Proving Temple's hypothesis for ¹Σg⁺, ³Σu⁺ and ¹Σu⁺ in He₄⁶⁺ (line with spacings R, 2R and R, R = 1.25 bohr)

Two electrons move in the continuum around fixed nuclei: He(1), He(2), He(3) and He(4) lie on a line in that order, with spacings R, 2R and R, where R = 1.25. In atomic units Ĥ = h₁ + h₂ + 1/r₁₂, with h = −∇²/2 − 2/r_He(1) − 2/r_He(2) − 2/r_He(3) − 2/r_He(4). Energies omit the nuclear repulsion, 2·4/1.25 + 4/2.5 + 2·4/3.75 + 4/5 ≈ 10.933. The point group is D∞h, of whose rotations about the z axis only multiples of 45° are used to sort the states. In each of the sectors ¹Σg⁺ (totally symmetric), ³Σu⁺ (transforming like z) and ¹Σu⁺, the levels are E₀ ≤ E₁ ≤ …, with each multiplet counted once. How much repulsion must a bound on E₁ keep for Temple's inequality to bound E₀?

Bounds are rounded outwards (lower ones and ρ down, upper ones up). Gaps and widths come from the printed numbers, and the gaps are rounded up.

For a normalized ψ of K symmetrized correlated Gaussians, λ = ⟨Ĥ⟩ is an upper bound and r = (Ĥ − λ)ψ is the residual. If λ < ρ ≤ E₁, then (Ĥ − E₀)(Ĥ − ρ) ≥ 0, which gives Temple's E₀ ≥ λ − ‖r‖²/(ρ − λ). Even with half its kinetic energy, h is certified to stay above −8.9. So with T the electrons' kinetic energy and any s > 0, Ĥ + c ≥ (T + s)/2 for c = 17.8 + s/2. Dividing the product by Ĥ + c discounts the residual's short wavelengths, and gives the weighted bound E₀ ≥ λ − μ(ρ + c)/(ρ − λ) for a certified μ ≥ 2⟨r|(T + s)⁻¹|r⟩. Both norms are rounded up far enough to cover the rounding of λ.

The states of h below −2.02 are counted by the eigenvalues above 1 of its Birman–Schwinger kernel. Expanding that in 1540 Sturmians, with a bound on the rest, shows that eigenvalue number 14 is at most 0.974, so there are only 13: 4×σg + 3×σu + 2×πu + πg. Gaussian orbitals |i⟩ approximate those, and πu + πg + σg more allow for correlation. Bounds on their residuals prove h ≥ Σ eᵢ|i⟩⟨i| − 2.02(1 − P), where P projects on all 18. These are the main ones used below, with their radius about the centre of charge, their mean inverse distance from each kind of centre (which shows where they sit) and their e:

orbital | √⟨r²⟩ | ⟨1/r_He(1)⟩ | ⟨1/r_He(2)⟩ | e
1σg | 1.84 | 0.74 | 1.05 | −5.152
1σu | 1.91 | 0.78 | 1.04 | −5.103
2σg | 2.18 | 0.92 | 0.74 | −3.999
2σu | 2.27 | 0.95 | 0.84 | −3.836
3σg | 2.0 | 0.45 | 0.73 | −2.672
3σu | 2.9 | 0.43 | 0.45 | −2.176
4σg | 2.5 | 0.46 | 0.50 | −2.166

Without repulsion a configuration has its bare energy, the sum of its e. A state with an electron outside P is only known to lie above −5.152 − 2.02 = −7.172, a ceiling on every bound from these orbitals. Bazley's projection restores part of the repulsion: by Cauchy–Schwarz, 1/r₁₂ is at least the operator that is (Q r₁₂ Q)⁻¹ on a set Q of configurations and 0 elsewhere, so that replacement lowers every level. A bound is set either by an eigenvalue of the matrix inside Q or by something left outside. Q starts from the lowest two configurations. Each later step adds the lowest one outside if that holds the bound down, and otherwise the one that gains most at that step. The first few give a certificate: with their bare energies D on a diagonal and a rounded matrix M ≥ Q r₁₂ Q, completing squares in D + M⁻¹ − x leaves as many negative ones as there are eigenvalues below x. That is done with the exact M⁻¹ and shown rounded, without terms under 0.0005, and rounding M and x can leave it a little below the table's row for the same configurations. The conclusions use each table's last row, and not these short certificates. Each table also shows how far below λ the two bounds on E₀ fall with that ρ, rounded up.

¹Σg⁺ has 5·6/2 (σg⊗σg) + 3·4/2 (σu⊗σu) + 3·4/2 (πu⊗πu) + 2·3/2 (πg⊗πg) = 30 configurations. With K = 256 (43 s), λ = −9.9487300, ‖r‖² = 0.103, s = 5, c = 20.3 and μ = 2.04×10⁻⁶.

added to Q | its bare energy | ρ set by | ρ | ρ − λ | Temple gap | weighted gap
nothing |  | (1σu)² | −10.206 | −0.2572700 | no bound | no bound
(1σg)² | −5.152 − 5.152 = −10.304 | Q's matrix | −9.858 | 0.0907300 | 1.14 | 0.0002348
(1σu)² | −5.103 − 5.103 = −10.206 | Q's matrix | −9.357 | 0.5917300 | 0.175 | 0.0000378
1σg 3σg | −5.152 − 2.672 = −7.824 | Q's matrix | −9.341 | 0.6077300 | 0.170 | 0.0000368
(2σg)² | −3.999 − 3.999 = −7.998 | Q's matrix | −9.329 | 0.6197300 | 0.167 | 0.0000362
(2σu)² | −3.836 − 3.836 = −7.672 | Q's matrix | −9.312 | 0.6367300 | 0.162 | 0.0000353
1σu 3σu | −5.103 − 2.176 = −7.279 | Q's matrix | −9.302 | 0.6467300 | 0.160 | 0.0000347
all 30 |  | Q's matrix | −9.271 | 0.6777300 | 0.152 | 0.0000332

In this order it takes one configuration to lift ρ above λ. For the first three, with x = −9.348:

rows of M | rows of M⁻¹, to four decimals | diagonal of D + M⁻¹ − x
2.25  −1.16  −0.19 | 0.6097  0.3095  0.0675 | −0.3463
−1.16  2.32  −0.16 | 0.3095  0.5901  0.0625 | −0.2679
−0.19  −0.16  2.45 | 0.0675  0.0625  0.4175 | 1.9415

The quadratic form is about 1.941(v₃ + 0.035v₁ + 0.032v₂)² − 0.349(v₁ − 0.882v₂)² + 0.0010v₂². Outside Q nothing is below 1σg 2σg at −9.151, so E₁ ≥ −9.348, against the table's −9.341.

³Σu⁺ has 5·3 (σg⊗σu) + 3·2 (πu⊗πg) = 21 configurations. With K = 256 (38 s), λ = −9.9463107, ‖r‖² = 0.0993, s = 5, c = 20.3 and μ = 1.63×10⁻⁶.

added to Q | its bare energy | ρ set by | ρ | ρ − λ | Temple gap | weighted gap
nothing |  | 1σu 2σg | −9.102 | 0.8443107 | 0.118 | 0.0000217
1σg 1σu | −5.152 − 5.103 = −10.255 | 1σu 2σg | −9.102 | 0.8443107 | 0.118 | 0.0000217
1σu 2σg | −5.103 − 3.999 = −9.102 | 1σg 2σu | −8.988 | 0.9583107 | 0.104 | 0.0000193
1σg 2σu | −5.152 − 3.836 = −8.988 | Q's matrix | −8.766 | 1.1803107 | 0.0842 | 0.0000160
2σg 2σu | −3.999 − 3.836 = −7.835 | Q's matrix | −8.753 | 1.1933107 | 0.0833 | 0.0000158
1σu 3σg | −5.103 − 2.672 = −7.775 | Q's matrix | −8.750 | 1.1963107 | 0.0831 | 0.0000158
1σu 4σg | −5.103 − 2.166 = −7.269 | Q's matrix | −8.746 | 1.2003107 | 0.0828 | 0.0000157
all 21 |  | Q's matrix | −8.743 | 1.2033107 | 0.0826 | 0.0000157

Dropping the repulsion already gives ρ > λ. For the first three, with x = −8.766:

rows of M | rows of M⁻¹, to four decimals | diagonal of D + M⁻¹ − x
3.45  −0.66  0.52 | 0.3070  0.0610  −0.0366 | −1.1820
−0.66  2.70  −1.04 | 0.0610  0.4490  0.1655 | 0.1130
0.52  −1.04  2.63 | −0.0366  0.1655  0.4529 | 0.2309

The quadratic form is about −1.182(v₁ − 0.052v₂ + 0.031v₃)² + 0.232(v₃ + 0.705v₂)² + 0.0008v₂². Outside Q nothing is below 2σg 2σu at −7.835, so E₁ ≥ −8.766.

¹Σu⁺ has 5·3 (σg⊗σu) + 3·2 (πu⊗πg) = 21 configurations. With K = 256 (41 s), λ = −9.181774, ‖r‖² = 0.132, s = 5, c = 20.3 and μ = 7.24×10⁻⁶.

added to Q | its bare energy | ρ set by | ρ | ρ − λ | Temple gap | weighted gap
nothing |  | 1σu 2σg | −9.102 | 0.079774 | 1.66 | 0.001017
1σg 1σu | −5.152 − 5.103 = −10.255 | 1σu 2σg | −9.102 | 0.079774 | 1.66 | 0.001017
1σu 2σg | −5.103 − 3.999 = −9.102 | 1σg 2σu | −8.988 | 0.193774 | 0.682 | 0.000423
1σg 2σu | −5.152 − 3.836 = −8.988 | Q's matrix | −8.773 | 0.408774 | 0.323 | 0.000205
1σu 3σg | −5.103 − 2.672 = −7.775 | Q's matrix | −8.767 | 0.414774 | 0.319 | 0.000202
1σu 4σg | −5.103 − 2.166 = −7.269 | Q's matrix | −8.765 | 0.416774 | 0.317 | 0.000201
2σg 2σu | −3.999 − 3.836 = −7.835 | Q's matrix | −8.764 | 0.417774 | 0.316 | 0.000200
all 21 |  | Q's matrix | −8.762 | 0.419774 | 0.315 | 0.000200

Dropping the repulsion already gives ρ > λ. For the first three, with x = −8.773:

rows of M | rows of M⁻¹, to four decimals | diagonal of D + M⁻¹ − x
1.119  −0.065  0.151 | 0.9014  −0.0097  −0.0619 | −0.5806
−0.065  2.318  −1.309 | −0.0097  0.6231  0.3399 | 0.2941
0.151  −1.309  2.404 | −0.0619  0.3399  0.6049 | 0.3899

The quadratic form is about −0.581(v₁ + 0.017v₂ + 0.107v₃)² + 0.397(v₃ + 0.860v₂)² + 0.0011v₂². Outside Q nothing is below 2σg 2σu at −7.835, so E₁ ≥ −8.773.

Below, E₀ is enclosed by λ and the smallest gap. Separate Ritz calculations bound E₁ from above. The width of E₀'s enclosure is given relative to the ionization energy (the ion's ground energy, from a separate trial function, less this level's upper bound: −5.151 + 9.948 = 4.797 for ¹Σg⁺, −5.151 + 9.946 = 4.795 for ³Σu⁺, −5.151 + 9.181 = 4.030 for ¹Σu⁺).

sector | leading configurations of E₀ → E₁ (uncertified) | E₀ | width | E₁ | E₁ − E₀
¹Σg⁺ | (1σg)² (55%) → (1σu)² (52%) | [−9.9487632, −9.9487300] | 0.00069% | [−9.271, −9.153] | [0.677, 0.796]
³Σu⁺ | 1σg 1σu (over 99%) → 1σu 2σg (64%) | [−9.9463264, −9.9463107] | 0.00033% | [−8.743, −8.734] | [1.203, 1.213]
¹Σu⁺ | 1σg 1σu (94%) → 1σu 2σg (56%) | [−9.181974, −9.181774] | 0.0050% | [−8.762, −8.750] | [0.419, 0.432]

The lowest triplet is ³Σu⁺, as the same methods give ³Σg⁺ ≥ −8.794, ³Πu ≥ −7.614, ³Πg ≥ −7.580 and at least −7.172 in every other sector.